Sums of squares for the J₁–J₂ Heisenberg chain

Each site n ∈ ℤ has a spin ½, with Pauli matrices Xₙ, Yₙ, Zₙ, and

H = Σₙ [−XₙXₙ₊₁ − YₙYₙ₊₁ − ZₙZₙ₊₁ + 0.75 (XₙXₙ₊₂ + YₙYₙ₊₂ + ZₙZₙ₊₂)].

Bound the ground-state energy per site, e, by writing H as a constant plus squares.

Bounds are rounded outwards (lower ones down, upper ones up), but values after ≈ are rounded to the nearest. Gaps come from the printed numbers.

Term by term, e ≥ −5.25. Anticommuting terms do better: (−X₁X₂ + 0.75Y₁Y₃ − Z₂Z₃)² = 2.5625 and (0.75X₁X₃ − Y₂Y₃ + 0.75Z₃Z₅)² = 2.125, so e ≥ −√2.5625 − √2.125 ≥ −3.059.

A square A†A has a nonnegative mean, and a Pauli string's lies in [−1, 1]. Write ≃ for equality once summed over translates.
A = 12 − 5X₂X₃ − 5Z₂Z₃ − 3Y₃Y₄ + 5X₁X₃ + 5Z₁Z₃ + 7Y₃Y₅ has A†A = 302 − 50X₁X₂ − 50Z₁Z₂ − 120X₂X₃ − 50Y₂Y₃ − 120Z₂Z₃ − 72Y₃Y₄ − 42Y₄Y₅ + 120X₁X₃ − 50Y₁Y₃ + 120Z₁Z₃ + 168Y₃Y₅ ≃ 302 − 170X₁X₂ − 164Y₁Y₂ − 170Z₁Z₂ + 120X₁X₃ + 118Y₁Y₃ + 120Z₁Z₃.
The summand of H is then ≃ (1/170) A†A − 151/85 − (3/85) Y₁Y₂ + (3/68) X₁X₃ + (19/340) Y₁Y₃ + (3/68) Z₁Z₃, so e ≥ −151/85 − 3/85 − 3/68 − 19/340 − 3/68 = −133/68 ≈ −1.9559.

A better choice:
B = 5 − X₂X₃ − Z₂Z₃ − Y₃Y₄ + 2X₁X₃ + 2Z₁Z₃ + 3Y₃Y₅ has B†B = 45 − 4X₁X₂ − 4Z₁Z₂ − 10X₂X₃ − 2Y₂Y₃ − 10Z₂Z₃ − 10Y₃Y₄ − 6Y₄Y₅ + 20X₁X₃ − 8Y₁Y₃ + 20Z₁Z₃ + 30Y₃Y₅ ≃ 45 − 14X₁X₂ − 18Y₁Y₂ − 14Z₁Z₂ + 20X₁X₃ + 22Y₁Y₃ + 20Z₁Z₃.
C = 7 − 5X₁X₂ − 5Y₁Y₂ − 5Z₁Z₂ − 5X₂X₃ − 5Y₂Y₃ − 5Z₂Z₃ + 3X₁X₃ + 3Z₁Z₃ has C†C = 217 − 150X₁X₂ − 120Y₁Y₂ − 150Z₁Z₂ − 150X₂X₃ − 120Y₂Y₃ − 150Z₂Z₃ + 92X₁X₃ + 32Y₁Y₃ + 92Z₁Z₃ ≃ 217 − 300X₁X₂ − 240Y₁Y₂ − 300Z₁Z₂ + 92X₁X₃ + 32Y₁Y₃ + 92Z₁Z₃.
The summand of H is then ≃ (7/248) B†B + (1/496) C†C − 847/496 − (1/124) Y₁Y₂ + (2/31) Y₁Y₃, so e ≥ −847/496 − 1/124 − 2/31 = −883/496 ≈ −1.7802.

A better choice:
D = 12 − X₂X₃ − 2Z₂Z₃ − X₃X₄ − 2Y₃Y₄ + 3X₁X₃ + 6Z₁Z₃ + 3X₃X₅ + 6Y₃Y₅ has D†D = 244 − 6X₁X₂ − 24Z₁Z₂ − 24X₂X₃ − 4Y₂Y₃ − 48Z₂Z₃ − 24X₃X₄ − 48Y₃Y₄ − 4Z₃Z₄ − 6X₄X₅ − 24Y₄Y₅ + 72X₁X₃ − 36Y₁Y₃ + 144Z₁Z₃ + 2X₂X₄ + 72X₃X₅ + 144Y₃Y₅ − 36Z₃Z₅ − 6X₁X₄ − 6X₂X₅ + 18X₁X₅ ≃ 244 − 60X₁X₂ − 76Y₁Y₂ − 76Z₁Z₂ + 146X₁X₃ + 108Y₁Y₃ + 108Z₁Z₃ − 12X₁X₄ + 18X₁X₅.
E = 10 + X₂X₃ − Y₂Y₃ − Z₂Z₃ − 2X₃X₄ − 2X₁X₃ + 5Y₁Y₃ + 5Z₁Z₃ + 7X₃X₅ has E†E = 210 − 4X₁X₂ − 10Y₁Y₂ − 10Z₁Z₂ + 18X₂X₃ − 18Y₂Y₃ − 18Z₂Z₃ − 40X₃X₄ − 28X₄X₅ − 90X₁X₃ + 120Y₁Y₃ + 120Z₁Z₃ − 4X₂X₄ + 140X₃X₅ + 8X₁X₄ + 14X₂X₅ − 28X₁X₅ ≃ 210 − 54X₁X₂ − 28Y₁Y₂ − 28Z₁Z₂ + 46X₁X₃ + 120Y₁Y₃ + 120Z₁Z₃ + 22X₁X₄ − 28X₁X₅.
F = 3 − 2X₁X₂ − 2Y₁Y₂ − 2Z₁Z₂ − 2X₂X₃ − 2Y₂Y₃ − 2Z₂Z₃ + X₁X₃ + Y₁Y₃ + Z₁Z₃ has F†F = 36 − 24X₁X₂ − 24Y₁Y₂ − 24Z₁Z₂ − 24X₂X₃ − 24Y₂Y₃ − 24Z₂Z₃ + 12X₁X₃ + 12Y₁Y₃ + 12Z₁Z₃ ≃ 36 − 48X₁X₂ − 48Y₁Y₂ − 48Z₁Z₂ + 12X₁X₃ + 12Y₁Y₃ + 12Z₁Z₃.
The summand of H is then ≃ 0.00332 D†D + 0.00181 E†E + 0.0145 F†F − 1.71218 − 0.00706 X₁X₂ − 0.001 Y₁Y₂ − 0.001 Z₁Z₂ + 0.00802 X₁X₃ + 0.00024 Y₁Y₃ + 0.00024 Z₁Z₃ + 0.00002 X₁X₄ − 0.00908 X₁X₅, so e ≥ −1.73884, after subtracting the sizes of the leftover strings.

Matrix-product states of bond dimension χ give e ≤ −1.104 (χ = 2), −1.351 (χ = 4), −1.382 (χ = 8), −1.397 (χ = 16) and −1.401 (χ = 32). From its unrounded means, the best has ⟨D†D⟩ = 35, ⟨E†E⟩ = 35 and ⟨F†F⟩ = 9.6. With their weights these contribute 0.116 + 0.063 + 0.139 = 0.318 to its excess of about 0.338 over −1.73884, and the leftover strings the rest. The best product state found has −0.917, which puts the correlation energy at about 0.484. Gaps to −1.401 below are fractions of that.

A semidefinite program finds the best squares built from all strings, of limited length, in a window of sites, with leftover terms of H bounded by their size:

most factors | most sites spanned | window | strings | e ≥ | gap | time
1 | 1 | 4 | 13 | −2.75001 | 279% | 0.01 s
1 | 1 | 12 | 37 | −2.75001 | 279% | 0.01 s
2 | 2 | 4 | 40 | −2.25001 | 175% | 0.01 s
2 | 2 | 10 | 112 | −2.25001 | 175% | 0.04 s
2 | 3 | 6 | 100 | −1.656 | 53% | 0.04 s
3 | 3 | 4 | 112 | −2.25001 | 175% | 0.03 s
3 | 3 | 6 | 208 | −1.596 | 40% | 0.1 s
2 | 3 | 10 | 184 | −1.617 | 45% | 0.2 s
3 | 3 | 8 | 304 | −1.556 | 32% | 0.8 s
3 | 3 | 12 | 496 | −1.518 | 24% | 5 s
3 | 4 | 6 | 397 | −1.573 | 36% | 0.5 s
4 | 4 | 6 | 640 | −1.573 | 36% | 2 s

So −1.518 ≤ e ≤ −1.401. The lower bound comes from the row (3, 3, 12), by a separate certificate that is not printed.

uncertified mean | best row's optimum | trial state
XₙXₙ₊₁ | 0.052 | 0.043
YₙYₙ₊₁ | 0.052 | 0.043
ZₙZₙ₊₁ | 0.052 | 0.040
XₙXₙ₊₂ | −0.605 | −0.567
YₙYₙ₊₂ | −0.605 | −0.567
ZₙZₙ₊₂ | −0.605 | −0.568
XₙXₙ₊₃ | −0.148 | −0.090
XₙXₙ₊₄ | 0.261 | 0.220